Do 5dπ and 5fσ cross in ClLi¹⁹⁺?

An electron in ℝ³ has H = −½Δ − 17/r_A − 3/r_B in atomic units, with A and B fixed R apart. In ξ = (r_A+r_B)/R and η = (r_B−r_A)/R, the level 5dπ has axial angular momentum m = 1, 2 nodes in ξ and one node in η, and 5fσ has m = 0, one node in ξ and 3 nodes in η (the names are those of the united atom). Are their energies E(R) ever equal?

Bounds are rounded outwards (lower ones down, upper ones up). The column "apart by at least" and the percentage come from the printed bounds.

5dπ starts from charge 20's 5d as −8 − (272/175)R². 4pπ and 5dπ never cross, so at large R they end at −289/32 (n = 4 on A) and −289/50 (n = 5 on A), 5dπ with parabolic numbers n₁ = 2, n₂ = 1. There it is about −289/50 − 3/R + 45/(34R²).
5fσ starts from charge 20's 5f as −8 − 1.036R². 2sσ, 3pσ, 4dσ and 5fσ never cross, so at large R they end at −289/8 (n = 2 on A), −289/18 (n = 3 on A), −289/32 (n = 4 on A) and −289/50 (n = 5 on A), 5fσ with parabolic numbers n₁ = 1, n₂ = 3. There it is about −289/50 − 3/R − 45/(17R²).
These series put 5dπ lower at small R and 5fσ lower at large R.

With E = −2p²/R², 2r_Ar_B(H−E) is the sum of X = −∂(ξ²−1)∂ + m²/(ξ²−1) + p²(ξ²−1) − 20Rξ on ξ > 1 and Y = −∂(1−η²)∂ + m²/(1−η²) + p²(1−η²) − 14Rη on |η| < 1. 5dπ pairs X's third eigenvalue α with Y's second β, and 5fσ the second with the fourth. As α + β grows with p and vanishes at the level, a level is above a trial energy exactly when its α + β > 0 there. On Laguerre and Legendre series, X and Y are diagonal plus a sum of squares. Dropping the squares beyond a cut gives exact floors under α and β, and zeroing the coefficients beyond it gives ceilings.
At R = 0.13 and p = 0.2603, 5dπ has α ≤ −6.078 and β ≤ 6.076, so α + β ≤ −0.002; 5fσ has α ≥ −12.0686 and β ≥ 12.0699, so α + β ≥ 0.0013. So 5dπ < −2(0.2603/0.13)² < 5fσ.
At R = 0.2 and p = 0.401, 5dπ has α ≥ −6.161 and β ≥ 6.172, so α + β ≥ 0.011; 5fσ has α ≤ −12.172 and β ≤ 12.166, so α + β ≤ −0.006. So 5fσ < −2(0.401/0.2)² < 5dπ.
Hence they cross between 0.13 and 0.2. At 0.2, cuts at N Laguerre and L Legendre terms give:
N | L | 5fσ | 5dπ | apart by at least | time
5 | 5 | [−9.04, −8.04] | [−11.37, −8.02] | overlap | 20 ms
6 | 5 | [−8.47, −8.04] | [−10.46, −8.03] | overlap | 20 ms
7 | 5 | [−8.10, −8.04] | [−9.72, −8.03] | overlap | 20 ms
8 | 5 | [−8.10, −8.04] | [−9.10, −8.03] | overlap | 20 ms
10 | 5 | [−8.091, −8.041] | [−8.124, −8.032] | overlap | 20 ms
12 | 7 | [−8.0432, −8.0431] | [−8.0325, −8.0324] | 0.0106 | 20 ms

Bisecting [0.13, 0.2], with cuts that enclose each level to 1/30 of their difference before rounding:
R | 5dπ | 5fσ | lower | N, L (each the larger of the two levels')
0.16 | [−8.02670, −8.02668] | [−8.02722, −8.02721] | 5fσ | 13, 7
0.15 | [−8.02470, −8.02469] | [−8.02385, −8.02384] | 5dπ | 14, 7
0.155 | [−8.02572, −8.02571] | [−8.02551, −8.02550] | 5dπ | 13, 7
0.158 | [−8.02632, −8.02630] | [−8.02653, −8.02652] | 5fσ | 13, 7
0.156 | [−8.025911, −8.025910] | [−8.025841, −8.025839] | 5dπ | 13, 7
0.157 | [−8.026108, −8.026107] | [−8.026182, −8.026180] | 5fσ | 13, 7
0.1565 | [−8.02600948, −8.02600947] | [−8.02600927, −8.02600926] | 5dπ | 19, 8
A crossing lies in [0.1565, 0.157], a range of 0.32%. The product RE falls as R grows, by the virial theorem, so the energy there is between 0.157×(−8.0262)/0.1565 ≥ −8.052 and 0.1565×(−8.026)/0.157 ≤ −8.000, using long cuts for 5dπ's floor at 0.157 and its ceiling at 0.1565.

There, uncertified, 5dπ has kinetic energy 8.057, ⟨ξ⟩ = 8.09 and ⟨η⟩ = −0.04 in its eigenfunctions of X and Y, and 5fσ has 8.079, 11.1 and −0.05, so the slopes differ by 0.022/0.157 ≈ 0.14.

Since RE falls, on a stretch [x, y] the difference 5dπ − 5fσ is at least (y × 5dπ's floor at y − x × 5fσ's ceiling at x)/y:
on [0.3916, 0.4], (0.3916×8.18 − 0.4×7.98)/0.4 ≥ 0.0282;
on [0.3839, 0.3916], (0.3839×8.18 − 0.3916×7.98)/0.3916 ≥ 0.0391;
on [0.3768, 0.3839], (0.3768×8.17 − 0.3839×7.99)/0.3839 ≥ 0.0289;
on [0.3703, 0.3768], (0.3703×8.16 − 0.3768×7.99)/0.3768 ≥ 0.0292;
on [0.3642, 0.3703], (0.3642×8.16 − 0.3703×8)/0.3703 ≥ 0.0255;
on [0.3586, 0.3642], (0.3586×8.15 − 0.3642×8)/0.3642 ≥ 0.0246;
on [0.3533, 0.3586], (0.3533×8.14 − 0.3586×8)/0.3586 ≥ 0.0196;
on [0.2, 0.20008], (0.2×8.043 − 0.20008×8.033)/0.20008 ≥ 0.00678.
With 169 more such stretches, not shown, that excludes a crossing from 0.2 to 0.4.